# A lower bound from sets of anticommuting Pauli strings: the out-of-plane π electrons of ketene

Ketene (C₂H₂O, SMILES C=C=O, with its heavy atoms numbered from the left). Bond lengths in Å: C1–C2 1.29; C2–O 1.16. We keep 4 electrons in 3 localized RHF/6-31G* orbitals, and freeze the other 18. Filled in the mean field: 1 = p(O), 2 = π(C1–C2). Empty: 3 = π*(C1–C2–O). Only the repulsion integrals that round to at least 20 millihartree in size are kept, and the mean field of the others is included in h.

H = Σ h_pq E_pq + ½ Σ (pq|rs) (E_pq E_rs − δ_qr E_ps), where E_pq = a†_p↑ a_q↑ + a†_p↓ a_q↓. It is defined by these rounded integrals, in units of 10 millihartree, with h_pq = h_qp and (pq|rs) = (qp|rs) = (rs|pq). Any others are zero.
h11 = −185, h22 = −147, h33 = −122, h12 = −13, h13 = −4, h23 = 15
(11|11) = 70, (11|22) = 28, (11|33) = 41, (22|22) = 48, (22|33) = 45, (33|33) = 50
(13|13) = 8, (23|23) = 12
(11|12) = 2, (11|13) = 13, (11|23) = −8, (22|13) = −6, (22|23) = 2, (33|12) = 2, (33|13) = −3, (33|23) = −4
(12|23) = −4

Proved bounds are rounded outwards, and the gaps between them come from the printed numbers. Means, estimates and other approximate numbers below are rounded one at a time, so a list of them can miss its exact total in the last digit, and one that shows as zero may just be small. The bounds and gains that are used to compare choices come from unrounded coefficients, so a proof with rounded ones can differ from them. Choices that are combined are tuned again together, so their gains do not simply add.

The aim is to bound the lowest energy E with two up and two down electrons from below, mainly by using which terms of H anticommute.

## Pauli strings

Give each spin orbital a qubit, and write a string as its 3 up qubits, a dot and its 3 down qubits. The Jordan–Wigner mapping turns an occupation into (1 − Z)/2, and a hop a†_p a_q + a†_q a_p into (XZ…ZX + YZ…ZY)/2, running from p to q. With fixed numbers of up and down electrons, exchanging X and Y in a half that has an even number of each, as all of ours do, leaves a string's mean unchanged, and so does exchanging the two halves, in a ground state that is even or odd under reversing all spins. So we may add up the coefficients of such equivalent strings, and later use whichever of them is convenient. Then E is the mean, in that ground state, of
−308 + 85 ZII·III + 56 IZI·III + 21 IIZ·III + 14 ZZI·III + 16.5 ZIZ·III + 17.5 ZII·ZII + 14 ZII·IZI + 20.5 ZII·IIZ + 16.5 IZZ·III + 12 IZI·IZI + 22.5 IZI·IIZ + 12.5 IIZ·IIZ − 20 XXI·III − 2 XXZ·III − 2 XXI·ZII − 2 XXI·IIZ + 2 XIX·III − 6 XZX·III − 13 XZX·ZII + 6 XZX·IZI + 3 XZX·IIZ + 12 IXX·III + 8 ZXX·III + 8 IXX·ZII − 2 IXX·IZI + 4 IXX·IIZ − 8 XXI·IXX + 8 XZX·XZX + 12 IXX·IXX

Each string P has P² = 1, so 1 ± P = (1 ± P)²/2 is a square. Bounding every string by itself gives E ≥ −308 − 426 = −734.

## A trial state

H is small enough to diagonalize numerically, so we use the ground state and its energy to choose a short trial state, allowing up to nine configurations and 36 determinants in all. For an upper bound, mix these configurations, where |2↑↓⟩ means a†_1↑ a†_1↓ a†_2↑ a†_3↓ acting on the vacuum, and so on:
φ1 = |220⟩
φ2 = |202⟩
φ3 = |022⟩
φ4 = |2↑↓⟩ − |2↓↑⟩
The determinant |220⟩ has the energy −2·185 − 2·147 + 70 + 48 + 4·28 = −434. By the Slater–Condon rules, the lower triangle of ⟨φi|H + 434|φj⟩ is
φ1: 0
φ2: 12, 88
φ3: 8, 0, 150
φ4: 2, −10, 0, 104
Take ψ = 20 φ1 − 3 φ2 − φ3 − φ4. Then ⟨ψ|H + 434|ψ⟩ = −854 and ⟨ψ|ψ⟩ = 412, so E ≤ −434 − 854/412 ≤ −436.07.

## Using the numbers of electrons

A term c P wastes |c| + c ⟨P⟩, which we work out, like the later slacks and sums of squares, from unrounded means. In ψ, the strings with only Z waste about 184.5, because they can't all take their best signs at once, and the others waste 113.4. But the numbers of electrons are fixed, so
M↑ = 1 + ZII·III + IZI·III + IIZ·III
is zero. So we can add ½ (M B + B M) for any B, which is the product M B without the pairs of strings that anticommute. Each string in B adds its coefficient to all its products with a single Z, so it can reduce several of them at once. We can also subtract a product (1 ± P)(1 ± P′) of commuting strings, which is a square, and wastes little if one factor nearly vanishes in ψ. We let B have a constant, each single Z and each hop with a nonzero (pq|rr), and allow every product in which P and P′ are single Z, or are ZZ that share a Z. We expect good multiples to cancel the strings whose signs are wrong for ψ, and to leave large ones with the right sign, as the next step will need those. To find the multiples, we don't use ψ, but look ahead, and tune them for a high bound together with sets of anticommuting strings of any size, with a small penalty on the products. We keep those multiples throughout, though others may suit single strings or pairs better. With multiples that were tuned numerically, together with anticommuting sets, adding
M↑ (−13.75 − 6.5 ZII·III − 7.5 IZI·III − 0.75 IIZ·III − 10 III·ZII − 12 III·IZI − 10.5 III·IIZ + 2 XXI·III − 8 IXX·III + 3 III·XZX − 4 III·IXX)
and subtracting
7.5(1 + ZII·III)(1 + III·ZII) + 2(1 − IIZ·III)(1 − III·IIZ)
leaves the constant −346 and these strings.

| string | coefficient | mean in ψ |
| --- | --- | --- |
| ZII·III | 39.75 | −1.00 |
| IZI·III | 22.75 | −0.95 |
| ZIZ·III | 9.25 | −0.95 |
| ZII·IZI | −8 | 0.95 |
| IZZ·III | 8.25 | −1.00 |
| XXI·III | −18 | 0.00 |
| XXI·ZII | −2 | 0.00 |
| XXI·IIZ | −2 | 0.00 |
| XIX·III | 2 | 0.00 |
| XZX·III | −3 | 0.00 |
| XZX·ZII | −10 | 0.00 |
| XZX·IZI | 9 | 0.00 |
| XZX·IIZ | 6 | 0.00 |
| IXX·ZII | 4 | 0.08 |
| IXX·IZI | −6 | 0.11 |
| XXI·IXX | −8 | 0.00 |
| XZX·XZX | 8 | −0.10 |
| IXX·IXX | 12 | −0.29 |

The products waste about 0.3. Now the strings with only Z waste about 2.2 and the others 85.4, and bounding each by itself gives E ≥ −346 − 178 = −524.

## Pairs of anticommuting strings

Two strings anticommute when the number of places at which they have different letters, neither of them I, is odd. If all the strings in A = Σ c P anticommute with each other, their cross terms cancel and A² = Σ c². So for any r ≥ √(Σ c²), r + A ≥ (r + A)²/2r ≥ 0, and the whole set costs r in place of Σ |c|. We take r to be that root, rounded up. A small term x that joins a large term z then adds only about x²/2z. So we expect a string whose mean is small to do best with a partner that is large and already has the right sign. A large string can be divided among several sets, and it is best divided in proportion to the sizes of its partners.

Searching numerically through the 117 inequivalent pairs for the best bound, and then dropping any that add little, gives these.

| set | r | slack in ψ |
| --- | --- | --- |
| 20.65 ZII·III − 18 XXI·III | 27.4 | 6.85 |
| 2.3 ZIZ·III − 2 XXI·ZII | 3.05 | 0.86 |
| 2.3 ZIZ·III − 2 XXI·IIZ | 3.05 | 0.86 |
| 3.4 ZII·III − 3 XZX·III | 4.54 | 1.16 |
| 11.5 ZII·III − 10 XZX·ZII | 15.24 | 3.80 |
| 3 ZII·III + 2.6 XZX·IZI | 3.97 | 0.98 |
| 1.4 IZZ·III + 1.2 XZX·IZI | 1.85 | 0.46 |
| 6.85 IZZ·III + 6 XZX·IIZ | 9.11 | 2.29 |
| 4.65 ZIZ·III + 4 IYY·ZII | 6.14 | 2.05 |
| 5.2 XZX·IZI − 6 IZI·IXX | 7.94 | 7.27 |
| 1.2 ZII·III + XZX·XZX | 1.57 | 0.28 |
| −8 ZII·IZI + 7 XZX·YZY | 10.64 | 2.39 |
| 9.1 IZI·III − 8 IYY·XXI | 12.12 | 3.46 |
| 13.65 IZI·III + 12 IYY·IYY | 18.18 | 1.76 |

That leaves, outside any set,
2 XIX·III
whose sizes add up to 2, with a slack of about 2.00 in ψ.
Hence E ≥ −346 − 27.4 − 3.05 − 3.05 − 4.54 − 15.24 − 3.97 − 1.85 − 9.11 − 6.14 − 7.94 − 1.57 − 10.64 − 12.12 − 18.18 − 2 = −472.8.

## Larger sets

The same square shows that the means of anticommuting strings obey the uncertainty relation Σ ⟨P⟩² ≤ 1. The bound above, with its best shares, would be reached if each string had the mean −c/r of its set, or ±1 outside any set. A larger set can help only if those means break the relation. Repeat the numerical search, with sets of any size. Its result includes eight larger sets. The table has the three with the largest r, and for comparison four random sets, cut to their three largest strings. The last column is what each would add alone to the pairs' bound (computed, not proved).

| source | strings | means that reach the bound | their sum of squares | the same sum in ψ | gain |
| --- | --- | --- | --- | --- | --- |
| the search | IZI·III, XXI·III, IYY·IZI, IYY·XXI, IYY·IYY | −0.75, 0.66, 0.75, 0.66, −0.66 | 2.44 | 1.00 | 13.0 |
| the search | ZII·III, XXI·III, XZX·ZII, XZX·XZX | −0.75, 0.66, 0.66, −0.66 | 1.86 | 1.00 | 7.1 |
| the search | ZII·III, XXI·III, XZX·IZI | −0.75, 0.66, −0.66 | 1.43 | 0.99 | 3.2 |
| random | IZZ·III, XXI·ZII, XZX·IZI | −0.75, 0.65, −0.66 | 1.43 | 0.99 | 0.7 |
| random | IZZ·III, XZX·ZII, XXI·IXX | −0.75, 0.66, 0.66 | 1.44 | 0.99 | 1.0 |
| random | IYY·IZI, YZY·XZX, IYY·YYI | 0.75, −0.66, 0.66 | 1.44 | 0.02 | 1.1 |
| random | IYY·IZI, IYY·XXI, IYY·IYY | 0.75, 0.66, −0.66 | 1.44 | 0.09 | 0.8 |

In full, that search gives these sets.

| set | r | slack in ψ |
| --- | --- | --- |
| 2.1 IZZ·III − 0.5 XXI·III + 2 YIY·III | 2.95 | 0.86 |
| 3.25 IZZ·III − 0.8 XXI·III − 3 XZX·III | 4.5 | 1.27 |
| 17.7 ZII·III − 3.7 XXI·III + 9 XZX·IZI | 20.2 | 2.59 |
| 22.05 ZII·III − 4.6 XXI·III − 10 XZX·ZII + 5.1 XZX·XZX | 25.17 | 2.73 |
| 2.9 IZZ·III − 2 XXI·IIZ + 1.7 XZX·IIZ − 0.8 YYI·IXX + 0.8 YZY·YZY | 4.08 | 1.12 |
| 9.25 ZIZ·III − 1.9 XXI·III + 4 IYY·ZII − 2.1 IYY·XXI | 10.47 | 2.00 |
| −8 ZII·IZI − 1.9 XXI·III + 4.3 XZX·IIZ − 2 ZII·XXI − 1.7 IZI·IYY + 2.1 XZX·YZY + 3.5 IYY·IYY | 10.48 | 1.51 |
| 22.75 IZI·III − 4.6 XXI·III − 4.3 IYY·IZI − 5.1 IYY·XXI + 8.5 IYY·IYY | 25.61 | 1.05 |

Hence E ≥ −346 − 2.95 − 4.5 − 20.2 − 25.17 − 4.08 − 10.47 − 10.48 − 25.61 = −449.46.

## Result

So −449.46 ≤ E ≤ −436.07 is proved for this Hamiltonian. The window is 13.39 wide (about 134 millihartree). Diagonalizing in floating point gives E ≈ −436.22, which isn't part of the proof.

# The same method for 6 electrons in 5 orbitals of the molecule C=N[SiH3]

The molecule CH₅NSi (SMILES C=N[SiH3]). Bond lengths in Å: C–N 1.25; N–Si 1.72. We keep 6 electrons in 5 atom-centred combinations of RHF/def2-SVP orbitals, and freeze the other 26. They are 1 = sp(N), 2 = sp(N→Si), 3 = sp(Si→N), 4 = p(C), 5 = p(N). Only the Coulomb integrals (pp|qq) and the larger exchange integrals (pq|pq) are kept, and the mean field of the others is included in h.

H = Σ h_pq E_pq + ½ Σ (pq|rs) (E_pq E_rs − δ_qr E_ps), where E_pq = a†_p↑ a_q↑ + a†_p↓ a_q↓. It is defined by these rounded integrals, in units of 10 millihartree, with h_pq = h_qp and (pq|rs) = (qp|rs) = (rs|pq). Any others are zero.
h11 = −313, h22 = −345, h33 = −182, h44 = −196, h55 = −315, h12 = −9, h13 = −8, h23 = −33, h45 = −17
(11|11) = 69, (11|22) = 60, (11|33) = 31, (11|44) = 33, (11|55) = 61, (22|22) = 86, (22|33) = 40, (22|44) = 32, (22|55) = 67, (33|33) = 42, (33|44) = 21, (33|55) = 33, (44|44) = 60, (44|55) = 36, (55|55) = 71
(12|12) = 5, (15|15) = 5, (25|25) = 7

The aim is to bound the lowest energy E with three up and three down electrons from below, mainly by using which terms of H anticommute.

## Pauli strings

Give each spin orbital a qubit, and write a string as its 5 up qubits, a dot and its 5 down qubits. With fixed numbers of up and down electrons, exchanging X and Y in a half that has an even number of each, as all of ours do, leaves a string's mean unchanged, and so does exchanging the two halves, in a ground state that is even or odd under reversing all spins. So we may add up the coefficients of such equivalent strings, and later use whichever of them is convenient. Then E is the mean, in that ground state, of
−863.5 + 98.5 ZIIII·IIIII + 109 IZIII·IIIII + 36 IIZII·IIIII + 44 IIIZI·IIIII + 88.5 IIIIZ·IIIII + 27.5 ZZIII·IIIII + 15.5 ZIZII·IIIII + 16.5 ZIIZI·IIIII + 28 ZIIIZ·IIIII + 17.25 ZIIII·ZIIII + 30 ZIIII·IZIII + 15.5 ZIIII·IIZII + 16.5 ZIIII·IIIZI + 30.5 ZIIII·IIIIZ + 20 IZZII·IIIII + 16 IZIZI·IIIII + 30 IZIIZ·IIIII + 21.5 IZIII·IZIII + 20 IZIII·IIZII + 16 IZIII·IIIZI + 33.5 IZIII·IIIIZ + 10.5 IIZZI·IIIII + 16.5 IIZIZ·IIIII + 10.5 IIZII·IIZII + 10.5 IIZII·IIIZI + 16.5 IIZII·IIIIZ + 18 IIIZZ·IIIII + 15 IIIZI·IIIZI + 18 IIIZI·IIIIZ + 17.75 IIIIZ·IIIIZ − 18 XXIII·IIIII − 16 XZXII·IIIII − 66 IXXII·IIIII − 34 IIIXX·IIIII + 5 XXIII·XXIII + 5 XZZZX·XZZZX + 7 IXZZX·IXZZX

Bounding every string by itself gives E ≥ −863.5 − 1014.5 = −1878.

## A trial state

H is small enough to diagonalize numerically, so we use the ground state and its energy to choose a short trial state, allowing up to nine configurations and 36 determinants in all. For an upper bound, mix these configurations, where |220↑↓⟩ means a†_1↑ a†_1↓ a†_2↑ a†_2↓ a†_4↑ a†_5↓ acting on the vacuum, and so on:
φ1 = |220↑↓⟩ − |220↓↑⟩
φ2 = |2↑↓↑↓⟩ − |2↑↓↓↑⟩ − |2↓↑↑↓⟩ + |2↓↑↓↑⟩
φ3 = |202↑↓⟩ − |202↓↑⟩
φ4 = |22020⟩
φ5 = |2↑↓20⟩ − |2↓↑20⟩
φ6 = |22002⟩
φ7 = |2↑↓02⟩ − |2↓↑02⟩
φ8 = |20202⟩
φ9 = |20220⟩
The determinant |220↑↓⟩ has the energy −2·313 − 2·345 − 196 − 315 + 69 + 86 + 4·60 + 2·33 + 2·61 + 2·32 + 2·67 + 36 − 2·5 − 5 − 7 = −1032. By the Slater–Condon rules, the lower triangle of ⟨φi|H + 1032|φj⟩ is
φ1: 0
φ2: −132, 90
φ3: 0, −132, 186
φ4: −34, 0, 0, 29
φ5: 0, −68, 0, −66, 142
φ6: −34, 0, 0, 0, 0, 30
φ7: 0, −68, 0, 0, 0, −66, 66
φ8: 0, 0, −34, 0, 0, 0, −66, 84
φ9: 0, 0, −34, 0, −66, 0, 0, 0, 161
Take ψ = 50 φ1 + 33 φ2 + 16 φ3 + 30 φ4 + 17 φ5 + 37 φ6 + 29 φ7 + 16 φ8 + 7 φ9. Then ⟨ψ|H + 1032|ψ⟩ = −981443 and ⟨ψ|ψ⟩ = 14702, so E ≤ −1032 − 981443/14702 ≤ −1098.75.

## Using the numbers of electrons

A term c P wastes |c| + c ⟨P⟩, which we work out, like the later slacks and sums of squares, from unrounded means. In ψ, the strings with only Z waste about 718.0, because they can't all take their best signs at once, and the others waste 61.2. But the numbers of electrons are fixed, so
M↑ = 1 + ZIIII·IIIII + IZIII·IIIII + IIZII·IIIII + IIIZI·IIIII + IIIIZ·IIIII
is zero. So we can add ½ (M B + B M) for any B, which is the product M B without the pairs of strings that anticommute. With multiples that were tuned numerically, together with anticommuting sets, adding
M↑ (−42.5 − 13.25 ZIIII·IIIII − 14 IZIII·IIIII − 1.5 IIZII·IIIII − 2.5 IIIZI·IIIII − 14.75 IIIIZ·IIIII − 14.25 IIIII·ZIIII − 17.25 IIIII·IZIII − 2.75 IIIII·IIZII − 2.25 IIIII·IIIZI − 16.25 IIIII·IIIIZ)
and subtracting
0.25(1 + ZIIII·IIIII)(1 + IZIII·IIIII) + 3(1 + ZIIII·IIIII)(1 + IIIII·ZIIII) + 1.25(1 + IZIII·IIIII)(1 + IIIIZ·IIIII) + 4.25(1 + IZIII·IIIII)(1 + IIIII·IZIII) + 2.75(1 + IZIII·IIIII)(1 − IIIII·IIIZI) + 0.25(1 + IZIII·IIIII)(1 + IIIII·IIIIZ) + 3.25(1 − IIZII·IIIII)(1 − IIIII·IIZII) + 2.5(1 − IIZII·IIIII)(1 + IIIII·IIIIZ) + 0.5(1 − IIIZI·IIIII)(1 + IIIII·IIIIZ) + 1.5(1 + IIIIZ·IIIII)(1 + IIIII·IIIIZ) + 0.75(1 + ZIZII·IIIII)(1 + ZIIZI·IIIII) + 1.5(1 − ZIIII·IZIII)(1 − ZIIII·IIZII) + 0.5(1 − IZIZI·IIIII)(1 − IZIII·IIIZI) + 0.25(1 − IZIII·IIIZI)(1 − IZIII·IIIIZ) + 0.25(1 + IIZZI·IIIII)(1 + IIZIZ·IIIII) + 5.5(1 + IIZZI·IIIII)(1 + IIZII·IIIZI)
leaves the constant −980.25 and these strings.

| string | coefficient | mean in ψ |
| --- | --- | --- |
| ZIIII·IIIII | 22.25 | −1.00 |
| IZIII·IIIII | 22.25 | −0.44 |
| IIZII·IIIII | −1.75 | 0.44 |
| IIIIZ·IIIII | 7.5 | −0.12 |
| IZZII·IIIII | 3 | −1.00 |
| IIZII·IIZII | 4.5 | 0.10 |
| IIIZZ·IIIII | 0.25 | −1.00 |
| IIIZI·IIIZI | 6.75 | −0.34 |
| XXIII·IIIII | −18 | 0.00 |
| XZXII·IIIII | −16 | 0.00 |
| IXXII·IIIII | −66 | 0.89 |
| IIIXX·IIIII | −34 | 0.92 |
| XXIII·XXIII | 5 | 0.00 |
| XZZZX·XZZZX | 5 | 0.00 |
| IXZZX·IXZZX | 7 | 0.00 |

The products waste about 10.1. Now the strings with only Z waste about 29.4 and the others 61.2, and bounding each by itself gives E ≥ −980.25 − 219.25 = −1199.5.

## Pairs of anticommuting strings

Searching numerically through the 36 inequivalent pairs for the best bound, and then dropping any that add little, gives these.

| set | r | slack in ψ |
| --- | --- | --- |
| 18.35 ZIIII·IIIII − 13.2 XXIII·IIIII | 22.61 | 4.26 |
| 4.5 IIZII·IIZII − 6.2 IXXII·IIIII | 7.67 | 2.62 |
| −16 XZXII·IIIII − 22.2 IXXII·IIIII | 27.37 | 7.67 |
| 22.25 IZIII·IIIII − 30.9 IYYII·IIIII | 38.08 | 0.90 |
| −4.8 XXIII·IIIII − 6.7 IYYII·IIIII | 8.25 | 2.31 |
| 7.5 IIIIZ·IIIII − 9.7 IIIXX·IIIII | 12.27 | 2.45 |
| 6.75 IIIZI·IIIZI − 8.7 IIIXX·IIIII | 11.02 | 0.72 |
| 3.9 ZIIII·IIIII + 2.8 XXIII·XXIII | 4.81 | 0.91 |
| 3 IZZII·IIIII + 2.2 XXIII·XXIII | 3.73 | 0.73 |
| −6.5 IIIXX·IIIII + 5 XZZZX·XZZZX | 8.21 | 2.24 |
| −9.1 IIIXX·IIIII + 7 IXZZX·IYZZY | 11.49 | 3.13 |

That leaves, outside any set,
−1.75 IIZII·IIIII + 0.25 IIIZZ·IIIII
whose sizes add up to 2, with a slack of about 0.98 in ψ.
Hence E ≥ −980.25 − 22.61 − 7.67 − 27.37 − 38.08 − 8.25 − 12.27 − 11.02 − 4.81 − 3.73 − 8.21 − 11.49 − 2 = −1137.76.

## Larger sets

Repeat the numerical search, with sets of any size. Its result includes five larger sets. The table has the three with the largest r, and for comparison four random sets, cut to their three largest strings. The last column is what each would add alone to the pairs' bound (computed, not proved).

| source | strings | means that reach the bound | their sum of squares | the same sum in ψ | gain |
| --- | --- | --- | --- | --- | --- |
| the search | IZIII·IIIII, XXIII·IIIII, IYYII·IIIII, IYZZY·IXZZX | −0.58, 0.58, 0.81, −0.61 | 1.72 | 0.98 | 8.1 |
| the search | ZIIII·IIIII, XZXII·IIIII, XXIII·XXIII, XZZZX·YZZZY | −0.81, 0.58, −0.58, −0.61 | 1.72 | 1.00 | 4.3 |
| the search | IIIIZ·IIIII, IIIXX·IIIII, XZZZX·XZZZX, IXZZX·IYZZY | −0.61, 0.79, −0.61, −0.61 | 1.75 | 0.86 | 4.4 |
| random | ZIIII·IIIII, XXIII·IIIII, XZXII·IIIII | −0.81, 0.58, 0.58 | 1.34 | 1.00 | 3.5 |
| random | IZZII·IIIII, XXIII·IIIII, IYZZY·IXZZX | −0.81, 0.58, −0.61 | 1.37 | 1.00 | 0.8 |
| random | IZZII·IIIII, XZXII·IIIII, XXIII·XXIII | −0.81, 0.58, −0.58 | 1.34 | 1.00 | 0.7 |
| random | IIIZZ·IIIII, XZZZX·XZZZX, IXZZX·IYZZY | −1.00, −0.61, −0.61 | 1.75 | 1.00 | 0.1 |

In full, that search gives these sets.

| set | r | slack in ψ |
| --- | --- | --- |
| −1.75 IIZII·IIIII − 1.9 XZXII·IIIII − 4.5 IXXII·IIIII | 5.19 | 0.43 |
| 4.5 IIZII·IIZII − 4.9 XZXII·IIIII − 11.5 IXXII·IIIII | 13.29 | 3.54 |
| 6.75 IIIZI·IIIZI − 15.5 IIIXX·IIIII | 16.91 | 0.36 |
| 22.25 ZIIII·IIIII − 9.2 XZXII·IIIII + 5 XXIII·XXIII + 2.8 XZZZX·YZZZY | 24.75 | 2.50 |
| 7.5 IIIIZ·IIIII − 18.5 IIIXX·IIIII + 2.2 XZZZX·XZZZX + 1.8 IXZZX·IYZZY | 20.17 | 2.26 |
| 22.25 IZIII·IIIII − 18 XXIII·IIIII − 50 IYYII·IIIII + 5.2 IYZZY·IXZZX | 57.85 | 3.72 |

That leaves, outside any set,
3 IZZII·IIIII + 0.25 IIIZZ·IIIII
whose sizes add up to 3.25, with a slack of about 0.00 in ψ.
Hence E ≥ −980.25 − 5.19 − 13.29 − 16.91 − 24.75 − 20.17 − 57.85 − 3.25 = −1121.66.

## Result

So −1121.66 ≤ E ≤ −1098.75 is proved for this Hamiltonian. The window is 22.91 wide (about 229 millihartree). Diagonalizing in floating point gives E ≈ −1099.11, which isn't part of the proof.

# The same method for 6 electrons in 5 orbitals of the molecule C=N[SiH3] with its N–Si bond stretched to 4.25 Å

The molecule CH₅NSi (SMILES C=N[SiH3]), with its N–Si bond stretched from 1.72 to 4.25 Å. Bond lengths in Å: C–N 1.25. We keep 6 electrons in 5 atom-centred combinations of RHF/def2-SVP orbitals, and freeze the other 26. They are 1 = sp(N), 2 = p(N→Si), 3 = sp(Si→N), 4 = pz(C), 5 = pz(N). Only the Coulomb integrals (pp|qq) and the larger exchange integrals (pq|pq) are kept, and the mean field of the others is included in h.

H = Σ h_pq E_pq + ½ Σ (pq|rs) (E_pq E_rs − δ_qr E_ps), where E_pq = a†_p↑ a_q↑ + a†_p↓ a_q↓. It is defined by these rounded integrals, in units of 10 millihartree, with h_pq = h_qp and (pq|rs) = (qp|rs) = (rs|pq). Any others are zero.
h11 = −310, h22 = −273, h33 = −106, h44 = −186, h55 = −287, h12 = −2, h13 = −2, h23 = −4, h45 = −17
(11|11) = 76, (11|22) = 61, (11|33) = 16, (11|44) = 30, (11|55) = 65, (22|22) = 63, (22|33) = 16, (22|44) = 34, (22|55) = 61, (33|33) = 36, (33|44) = 13, (33|55) = 15, (44|44) = 61, (44|55) = 36, (55|55) = 73
(12|12) = 9, (15|15) = 9, (25|25) = 3

The aim is to bound the lowest energy E with three up and three down electrons from below, mainly by using which terms of H anticommute.

## Pauli strings

Give each spin orbital a qubit, and write a string as its 5 up qubits, a dot and its 5 down qubits. With fixed numbers of up and down electrons, exchanging X and Y in a half that has an even number of each, as all of ours do, leaves a string's mean unchanged, and so does exchanging the two halves, in a ground state that is even or odd under reversing all spins. So we may add up the coefficients of such equivalent strings, and later use whichever of them is convenient. Then E is the mean, in that ground state, of
−748.25 + 109 ZIIII·IIIII + 75.5 IZIII·IIIII + 28 IIZII·IIIII + 42.5 IIIZI·IIIII + 79.5 IIIIZ·IIIII + 26 ZZIII·IIIII + 8 ZIZII·IIIII + 15 ZIIZI·IIIII + 28 ZIIIZ·IIIII + 19 ZIIII·ZIIII + 30.5 ZIIII·IZIII + 8 ZIIII·IIZII + 15 ZIIII·IIIZI + 32.5 ZIIII·IIIIZ + 8 IZZII·IIIII + 17 IZIZI·IIIII + 29 IZIIZ·IIIII + 15.75 IZIII·IZIII + 8 IZIII·IIZII + 17 IZIII·IIIZI + 30.5 IZIII·IIIIZ + 6.5 IIZZI·IIIII + 7.5 IIZIZ·IIIII + 9 IIZII·IIZII + 6.5 IIZII·IIIZI + 7.5 IIZII·IIIIZ + 18 IIIZZ·IIIII + 15.25 IIIZI·IIIZI + 18 IIIZI·IIIIZ + 18.25 IIIIZ·IIIIZ − 4 XXIII·IIIII − 4 XZXII·IIIII − 8 IXXII·IIIII − 34 IIIXX·IIIII + 9 XXIII·XXIII + 9 XZZZX·XZZZX + 3 IXZZX·IXZZX

Bounding every string by itself gives E ≥ −748.25 − 819.25 = −1567.5.

## A trial state

H is small enough to diagonalize numerically, so we use the ground state and its energy to choose a short trial state, allowing up to nine configurations and 36 determinants in all. For an upper bound, mix these configurations, where |2↑↓02⟩ means a†_1↑ a†_1↓ a†_2↑ a†_3↓ a†_5↑ a†_5↓ acting on the vacuum, and so on:
φ1 = |2↑↓↑↓⟩ − |2↑↓↓↑⟩ − |2↓↑↑↓⟩ + |2↓↑↓↑⟩
φ2 = |2↑↓02⟩ − |2↓↑02⟩
φ3 = |2↑↓20⟩ − |2↓↑20⟩
φ4 = |220↑↓⟩ − |220↓↑⟩
φ5 = |202↑↓⟩ − |202↓↑⟩
φ6 = |22020⟩
φ7 = |22002⟩
φ8 = |20202⟩
φ9 = |20220⟩
The determinant |2↑↓↑↓⟩ has the energy −2·310 − 273 − 106 − 186 − 287 + 76 + 2·61 + 2·16 + 2·30 + 2·65 + 16 + 34 + 61 + 13 + 15 + 36 − 9 − 9 = −895. By the Slater–Condon rules, the lower triangle of ⟨φi|H + 895|φj⟩ is
φ1: −6
φ2: −68, 46
φ3: −68, 0, 72
φ4: −16, 0, 0, 50
φ5: −16, 0, 0, 0, 78
φ6: 0, 0, −8, −34, 0, 39
φ7: 0, −8, 0, −34, 0, 0, 73
φ8: 0, −8, 0, 0, −34, 0, 0, 40
φ9: 0, 0, −8, 0, −34, 0, 0, 0, 100
Take ψ = 20 φ1 + 15 φ2 + 11 φ3 + 6 φ4 + 4 φ5 + 4 φ6 + 3 φ7 + 4 φ8 + 2 φ9. Then ⟨ψ|H + 895|ψ⟩ = −62313 and ⟨ψ|ψ⟩ = 2441, so E ≤ −895 − 62313/2441 ≤ −920.52.

## Using the numbers of electrons

A term c P wastes |c| + c ⟨P⟩, which we work out, like the later slacks and sums of squares, from unrounded means. In ψ, the strings with only Z waste about 610.5, because they can't all take their best signs at once, and the others waste 36.4. But the numbers of electrons are fixed, so
M↑ = 1 + ZIIII·IIIII + IZIII·IIIII + IIZII·IIIII + IIIZI·IIIII + IIIIZ·IIIII
is zero. So we can add ½ (M B + B M) for any B, which is the product M B without the pairs of strings that anticommute. With multiples that were tuned numerically, together with anticommuting sets, adding
M↑ (−43.5 − 13 ZIIII·IIIII − 13 IZIII·IIIII + 5 IIZII·IIIII − 2 IIIZI·IIIII − 14 IIIIZ·IIIII − 16.25 IIIII·ZIIII − 14.25 IIIII·IZIII + 5.75 IIIII·IIZII − 2.75 IIIII·IIIZI − 16.25 IIIII·IIIIZ)
and subtracting
(1 + ZIIII·IIIII)(1 + IIIIZ·IIIII) + 2.75(1 + ZIIII·IIIII)(1 + IIIII·ZIIII) + 0.25(1 + ZIIII·IIIII)(1 + IIIII·IZIII) + 2.25(1 + ZIIII·IIIII)(1 − IIIII·IIZII) + 4(1 + ZIIII·IIIII)(1 − IIIII·IIIZI) + 1.5(1 + IZIII·IIIII)(1 + IIIII·IZIII) + 1.25(1 − IIZII·IIIII)(1 − IIIII·IIZII) + (1 − IIIZI·IIIII)(1 − IIIII·IIIZI) + 2(1 + IIIIZ·IIIII)(1 + IIIII·IIIIZ) + 2(1 + IZIZI·IIIII)(1 + IZIIZ·IIIII) + 9.5(1 + IIZZI·IIIII)(1 + IIZII·IIZII) + 1.5(1 − IIZIZ·IIIII)(1 + IIZII·IIZII)
leaves the constant −857.75 and these strings.

| string | coefficient | mean in ψ |
| --- | --- | --- |
| ZIIII·IIIII | 23.25 | −1.00 |
| IZIII·IIIII | 1.5 | −0.02 |
| IIIZI·IIIII | 0.25 | 0.09 |
| IIIIZ·IIIII | 0.75 | −0.09 |
| ZIIII·IZIII | −0.25 | 0.02 |
| ZIIII·IIZII | −0.25 | −0.02 |
| IZIII·IIZII | −0.5 | 0.88 |
| IIZII·IIZII | 2.5 | −0.88 |
| IIZII·IIIIZ | −1.5 | 0.01 |
| IIIZI·IIIZI | 11.5 | −0.40 |
| IIIZI·IIIIZ | −1 | 0.40 |
| XXIII·IIIII | −4 | 0.00 |
| XZXII·IIIII | −4 | 0.00 |
| IXXII·IIIII | −8 | 0.47 |
| IIIXX·IIIII | −34 | 0.91 |
| XXIII·XXIII | 9 | 0.00 |
| XZZZX·XZZZX | 9 | 0.00 |
| IXZZX·IXZZX | 3 | 0.00 |

The products waste about 2.7. Now the strings with only Z waste about 12.3 and the others 36.4, and bounding each by itself gives E ≥ −857.75 − 114.25 = −972.

## Pairs of anticommuting strings

Searching numerically through the 52 inequivalent pairs for the best bound, and then dropping any that add little, gives these.

| set | r | slack in ψ |
| --- | --- | --- |
| 5.5 ZIIII·IIIII − 4 XXIII·IIIII | 6.81 | 1.31 |
| 5.5 ZIIII·IIIII − 4 XZXII·IIIII | 6.81 | 1.31 |
| 2.5 IIZII·IIZII − 3.5 IXXII·IIIII | 4.31 | 0.48 |
| 1.5 IZIII·IIIII − 2 IYYII·IIIII | 2.5 | 1.54 |
| 0.75 IIIIZ·IIIII − IIIXX·IIIII | 1.25 | 0.28 |
| 11.5 IIIZI·IIIZI − 15.8 IIIXX·IIIII | 19.55 | 0.68 |
| −IIIZI·IIIIZ − 1.4 IIIXX·IIIII | 1.73 | 0.07 |
| −1.5 IIZII·IIIIZ − 2 IIIII·IIIXX | 2.5 | 0.68 |
| 9.65 ZIIII·IIIII + 7.1 XXIII·XXIII | 11.99 | 2.34 |
| −2.5 IXXII·IIIII + 1.9 YYIII·XXIII | 3.15 | 1.98 |
| 2.6 ZIIII·IIIII + 1.9 XZZZX·XZZZX | 3.23 | 0.63 |
| −9.7 IIIXX·IIIII + 7.1 XZZZX·XZZZX | 12.03 | 3.24 |
| −4.1 IIIXX·IIIII + 3 IXZZX·IYZZY | 5.09 | 1.37 |

That leaves, outside any set,
0.25 IIIZI·IIIII − 0.25 ZIIII·IZIII − 0.25 ZIIII·IIZII − 0.5 IZIII·IIZII
whose sizes add up to 1.25, with a slack of about 0.83 in ψ.
Hence E ≥ −857.75 − 6.81 − 6.81 − 4.31 − 2.5 − 1.25 − 19.55 − 1.73 − 2.5 − 11.99 − 3.15 − 3.23 − 12.03 − 5.09 − 1.25 = −939.95.

## Larger sets

Repeat the numerical search, with sets of any size. Its result includes eight larger sets. The table has the three with the largest r, and for comparison three random sets, cut to their three largest strings. The last column is what each would add alone to the pairs' bound (computed, not proved).

| source | strings | means that reach the bound | their sum of squares | the same sum in ψ | gain |
| --- | --- | --- | --- | --- | --- |
| the search | ZIIII·IIIII, XZXII·IIIII, XXIII·XXIII, XZZZX·YZZZY | −0.81, 0.59, −0.59, −0.59 | 1.70 | 1.00 | 4.6 |
| the search | ZIIII·IIIII, XXIII·IIIII, XZXII·IIIII, XZZZX·XZZZX | −0.81, 0.59, 0.59, −0.59 | 1.70 | 1.00 | 3.3 |
| the search | IIZII·IIIIZ, IIIII·IIIXX, XZZZX·XZZZX, IYZZY·IXZZX | 0.59, 0.81, −0.59, −0.59 | 1.70 | 0.82 | 2.2 |
| random | IZIII·IIIII, XXIII·XXIII, IXZZX·IYZZY | −0.59, −0.59, −0.59 | 1.05 | 0.00 | 0.0 |
| random | IIZII·IIIIZ, XZZZX·XZZZX, IXZZX·IYZZY | 0.59, −0.59, −0.59 | 1.05 | 0.00 | 0.0 |
| random | XXIII·IIIII, IYYII·IIIII, IYZZY·IXZZX | 0.59, 0.81, −0.59 | 1.35 | 0.22 | 0.8 |

In full, that search gives these sets.

| set | r | slack in ψ |
| --- | --- | --- |
| 2.5 IIZII·IIZII − 0.6 XZXII·IIIII − 3.6 IXXII·IIIII | 4.43 | 0.55 |
| 11.5 IIIZI·IIIZI − 24.3 IIIXX·IIIII | 26.89 | 0.31 |
| 8.6 ZIIII·IIIII − 4 XXIII·IIIII − 1.3 XZXII·IIIII + 2.4 XZZZX·XZZZX | 9.87 | 1.27 |
| 14.65 ZIIII·IIIII − 2.1 XZXII·IIIII + 6.9 XXIII·XXIII + 4 XZZZX·YZZZY | 16.82 | 2.17 |
| 1.5 IZIII·IIIII − 3.3 IXXII·IIIII + 1.6 YYIII·XXIII + 0.8 IXZZX·IXZZX | 4.05 | 2.48 |
| −0.5 IZIII·IIZII − 1.1 IXXII·IIIII + 0.5 YYIII·XXIII + 0.3 IXZZX·IXZZX | 1.35 | 0.40 |
| 0.75 IIIIZ·IIIII − 2.2 IIIXX·IIIII + 0.6 XZZZX·XZZZX + 0.5 IXZZX·IYZZY | 2.46 | 0.40 |
| −IIIZI·IIIIZ − 3 IIIXX·IIIII + 0.8 XZZZX·XZZZX + 0.6 IXZZX·IYZZY | 3.32 | 0.21 |
| −1.5 IIZII·IIIIZ − 4.5 IIIII·IIIXX + 1.2 XZZZX·XZZZX + 0.8 IYZZY·IXZZX | 4.96 | 0.87 |

That leaves, outside any set,
0.25 IIIZI·IIIII − 0.25 ZIIII·IZIII − 0.25 ZIIII·IIZII
whose sizes add up to 0.75, with a slack of about 0.77 in ψ.
Hence E ≥ −857.75 − 4.43 − 26.89 − 9.87 − 16.82 − 4.05 − 1.35 − 2.46 − 3.32 − 4.96 − 0.75 = −932.65.

## Result

So −932.65 ≤ E ≤ −920.52 is proved for this Hamiltonian. The window is 12.13 wide (about 121 millihartree). Diagonalizing in floating point gives E ≈ −920.91, which isn't part of the proof.